The critical coupling of a well with an algebraic tail in four dimensions

(a) A particle in four dimensions has H = p² − λv, with ħ = 1, v = y²(1 + y³) and y = 1/(1 + r²). Enclose the coupling λ₁ above which it has a negative level.
(b) Enclose the coupling λ₁ above which it has a negative level with angular momentum ℓ = 1. The rest is as in (a).
(c) Enclose the coupling λ₁ above which it has a negative level with angular momentum ℓ = 2. The rest is as in (a).

Bounds are rounded outwards (lower ones down, upper ones up). Gaps and percentages come from the rounded numbers as printed.

(a) The lowest state f is radial. Here ∇²f = f″ + 3f′/r, with weight r³. Below, f, g, h and both sides of the rule for −∇² carry an unwritten factor y, which gives the zero-energy decay. Let G invert f ↦ −∇²f; here −∇² takes yⁿ to (4n + 4)[(n + 2)yⁿ⁺² − nyⁿ⁺¹]. Then 1/λ₁ is the top eigenvalue of the positive Birman–Schwinger operator K = Gv. The trace of K is ∫rv dr/2 = 5/16, so λ₁ ≥ 16/5 = 3.2.

For f > 0 and g = Kf, −∇²g = vf, so Barta's inequality and the Rayleigh quotient of g give inf f/g ≤ λ₁ ≤ ∫vfg/∫vg². Integrals use ∫yⁿ⁺¹/∫yⁿ = n/(n + 2) with that factor squared and the weight, in units of ∫y².

With f = 1, vf = y² + y⁵ and g = (1/80)h, where h = 11 + y + y² + y³.
  (11 + y + y² + y³)(f/g − 40/7) = 120/7 − 40y/7 − 40y²/7 − 40y³/7 = (1 − y)(120/7 + 80y/7 + 40y²/7) ≥ 0
  ∫vfh = 11 + 1/2 + 3/10 + 12/5 + 1/7 + 3/28 + 1/12 = 218/15
  ∫vh² = 121 + 11 + 69/10 + 29 + 25/7 + 75/28 + 25/12 + 1/5 + 6/55 + 1/22 = 29137/165
So λ₁ ≥ 40/7 > 5.714 and λ₁ ≤ 80·(218/15)/(29137/165) < 6.585.

So 5.714 ≤ λ₁ ≤ 6.585, a gap of 13% of λ₁ itself. Numerically (uncertified) λ₁ ≈ 6.5725. On the same scale the lower bounds 3.200 and 5.714 miss it by 51% and 13%, and the upper by 0.19%.

(b) Writing ψ = rYf(r), with Y a spherical harmonic, makes f a radial function in 6 dimensions, with ∇²f = f″ + 5f′/r and weight r⁵. Below, f, g, h and both sides of the rule for −∇² carry an unwritten factor y², which gives the zero-energy decay. Let G invert f ↦ −∇²f; here −∇² takes yⁿ to (4n + 8)[(n + 3)yⁿ⁺² − nyⁿ⁺¹]. The trace of K is ∫rv dr/4 = 5/32, so λ₁ ≥ 32/5 = 6.4.

Integrals use ∫yⁿ⁺¹/∫yⁿ = (n + 1)/(n + 4) with that factor squared and the weight, in units of ∫y².

With f = 1, vf = y² + y⁵ and g = (1/480)h, where h = 21 + 2y + 3y² + 4y³.
  (21 + 2y + 3y² + 4y³)(f/g − 16) = 144 − 32y − 48y² − 64y³ = (1 − y)(144 + 112y + 64y²) ≥ 0
  ∫vfh = 21 + 1 + 6/7 + 125/28 + 5/21 + 1/4 + 8/33 = 2160/77
  ∫vh² = 441 + 42 + 260/7 + 3105/28 + 545/42 + 77/6 + 392/33 + 25/22 + 120/143 + 40/91 = 2687241/4004
So λ₁ ≥ 16 and λ₁ ≤ 480·(2160/77)/(2687241/4004) < 20.07.

So 16.00 ≤ λ₁ ≤ 20.07, a gap of 20% of λ₁ itself. Numerically (uncertified) λ₁ ≈ 19.949. On the same scale the lower bounds 6.40 and 16.00 miss it by 68% and 20%, and the upper by 0.61%.

(c) Writing ψ = r²Yf(r), with Y a spherical harmonic, makes f a radial function in 8 dimensions, with ∇²f = f″ + 7f′/r and weight r⁷. Below, f, g, h and both sides of the rule for −∇² carry an unwritten factor y³, which gives the zero-energy decay. Let G invert f ↦ −∇²f; here −∇² takes yⁿ to (4n + 12)[(n + 4)yⁿ⁺² − nyⁿ⁺¹]. The trace of K is ∫rv dr/6 = 5/48, so λ₁ ≥ 48/5 = 9.6.

Integrals use ∫yⁿ⁺¹/∫yⁿ = (n + 2)/(n + 6) with that factor squared and the weight, in units of ∫y².

With f = 1, vf = y² + y⁵ and g = (1/1680)h, where h = 36 + 3y + 6y² + 10y³.
  (36 + 3y + 6y² + 10y³)(f/g − 61/2) = 582 − 183y/2 − 183y² − 305y³ = (1 − y)(1159/2 + 488y + 305y²) + 5/2 ≥ 0
  ∫vfh = 36 + 3/2 + 5/3 + 23/3 + 7/22 + 14/33 + 70/143 = 20620/429
  ∫vh² = 1296 + 108 + 245/2 + 342 + 364/11 + 119/3 + 5992/143 + 480/143 + 40/13 + 25/13 = 1708721/858
So λ₁ ≥ 61/2 = 30.5 and λ₁ ≤ 1680·(20620/429)/(1708721/858) < 40.55.

So 30.50 ≤ λ₁ ≤ 40.55, a gap of 25% of λ₁ itself. Numerically (uncertified) λ₁ ≈ 40.161. On the same scale the lower bounds 9.60 and 30.50 miss it by 76% and 24%, and the upper by 0.97%.